A Delsarte–Yudin test of a cyclic code of length 42 and dimension 12 over GF(2) as a ground state of 1/r² on S⁴¹

N = 4096 classical particles lie on the unit sphere in ℝ⁴², and r is the chord between two. The energy E sums 1/r² over all 8386560 pairs, and E₀ is its minimum. The candidate is the sequences of length 42 over GF(2) that obey the linear recurrence with characteristic polynomial z¹² + z¹¹ + z¹⁰ + z⁷ + z⁶ + z⁵ + 1, with each symbol replaced by ±1 and the whole vector normalized.

Bounds are rounded outwards (lower ones down, upper ones up). Unlike other decimals, differences from a bound (also as percentages) use its printed value.

Words that differ in w places have the inner product 1 − (1/21)w. The code is linear, and listing it gives each word's partners as 14 at w = 12, 714 at w = 16, 1764 at w = 20, 1456 at w = 24, 126 at w = 28, 21 at w = 32.

With t = x·y = 1 − r²/2, a pair has f(t) = 1/(2 − 2t). The zonal polynomials of S⁴¹ are P₁ = t, P₂ = (42t² − 1)/41, P₃ = (44t³ − 3t)/41, P₄ = (2024t⁴ − 264t² + 3)/1763, P₅ = (2208t⁵ − 460t³ + 15t)/1763, P₆ = (7360t⁶ − 2208t⁴ + 138t² − 1)/5289, … Decimals are calculated from unrounded values, and then rounded.
t | partners n | f | P₂ | P₃ | P₄ | P₅
−11/21 | 21 | 21/64 | 221/861 | −44011/379701 | 0.047043 | −0.016344
−1/3 | 126 | 3/8 | 11/123 | −17/1107 | −109/142803 | 239/142803
−1/7 | 1456 | 7/16 | −1/287 | 103/14063 | −3709/4232963 | −0.00052928
1/21 | 1764 | 21/40 | −19/861 | −1279/379701 | 0.0013680 | 0.00037729
5/21 | 714 | 21/32 | 29/861 | −1115/379701 | −0.0030978 | −0.00053768
3/7 | 14 | 7/8 | 47/287 | 747/14063 | 54723/4232963 | 0.0012153
So E/N = ½ Σ n f = 671377/640. The candidate's structure factors S_k = 1 + Σ n P_k are S₁ = 0, S₂ = 0, S₃ = 0, S₄ = 0.99821, S₅ = 0.39566, S₆ = 1.1859, so it's a 3-design. Any configuration's S_k are sums of squares, and for h = Σ c_k P_k,
2E/N = 4096c₀ − h(1) + Σ n (f − h) + Σ_(k≥1) c_k S_k.
A bound needs h ≤ f and c₁, c₂, … ≥ 0.

In an ideal 5-design, the 4095 partners would have Σt = −1, Σt² = 2027/21, Σt³ = −1, Σt⁴ = 435/77, Σt⁵ = −1. Gauss quadrature puts them at the roots of 138644t³ + 37884t² − 7731t − 861, that is at −0.3774, −0.0864, 0.1905, with weights 176.94, 2458.36, 1459.7. Let h touch f nearby. The divided differences of f at −2/5, −2/5, −1/7, −1/7, 1/5, 1/5 are
order 0: 5/14, 5/14, 7/16, 7/16, 5/8, 5/8
order 1: 25/98, 5/16, 49/128, 35/64, 25/32
order 2: 25/112, 35/128, 245/512, 175/256
order 3: 25/128, 175/512, 1225/2048
order 4: 125/512, 875/2048
order 5: 625/2048
Newton's products expand as
t + 2/5 = 2/5 + P₁
(t + 2/5)² = 193/1050 + (4/5) P₁ + (41/42) P₂
(t + 2/5)²(t + 1/7) = 111/2450 + (2637/7700) P₁ + (451/490) P₂ + (41/44) P₃
(t + 2/5)²(t + 1/7)² = 11037/754600 + (3667/26950) P₁ + (103853/197225) P₂ + (779/770) P₃ + (1763/2024) P₄
(t + 2/5)²(t + 1/7)²(t − 1/5) = 3559/11319000 + (140681/12397000) P₁ + (276586/2958375) P₂ + (96473/258720) P₃ + (54653/70840) P₄ + (1763/2208) P₅
So h = 0.51272826 + 0.53724422 P₁ + 0.55475595 P₂ + 0.54278565 P₃ + 0.44810092 P₄ + 0.2436707 P₅. The slack f − h = (625/2048)(t + 2/5)²(t + 1/7)²(t − 1/5)²/(1 − t) is nonnegative on [−1, 1). Hence E₀/N ≥ (4096c₀ − h(1))/2 ≈ (4096 × 0.51272826 − 159/56)/2, and
1048.647 ≤ E₀/N ≤ 1049.027.

These bounds differ by 0.380, which is 39% of the 0.973 saved over random positions. Of the slack, 0.6% comes from t = −11/21, 0.2% from t = −1/3, 12.6% from t = 1/21, 3.2% from t = 5/21, 11.6% from t = 3/7, 59.1% from S₄ and 12.7% from S₅.

Lower degrees give 1023 (degree 1, contacts at −0.0002), 1035 (degree 2, contacts at −1, 0.023), 1047.9 (degree 3, contacts at −0.159, 0.149) and 1048.40 (degree 4, contacts at −1, −0.138, 0.164).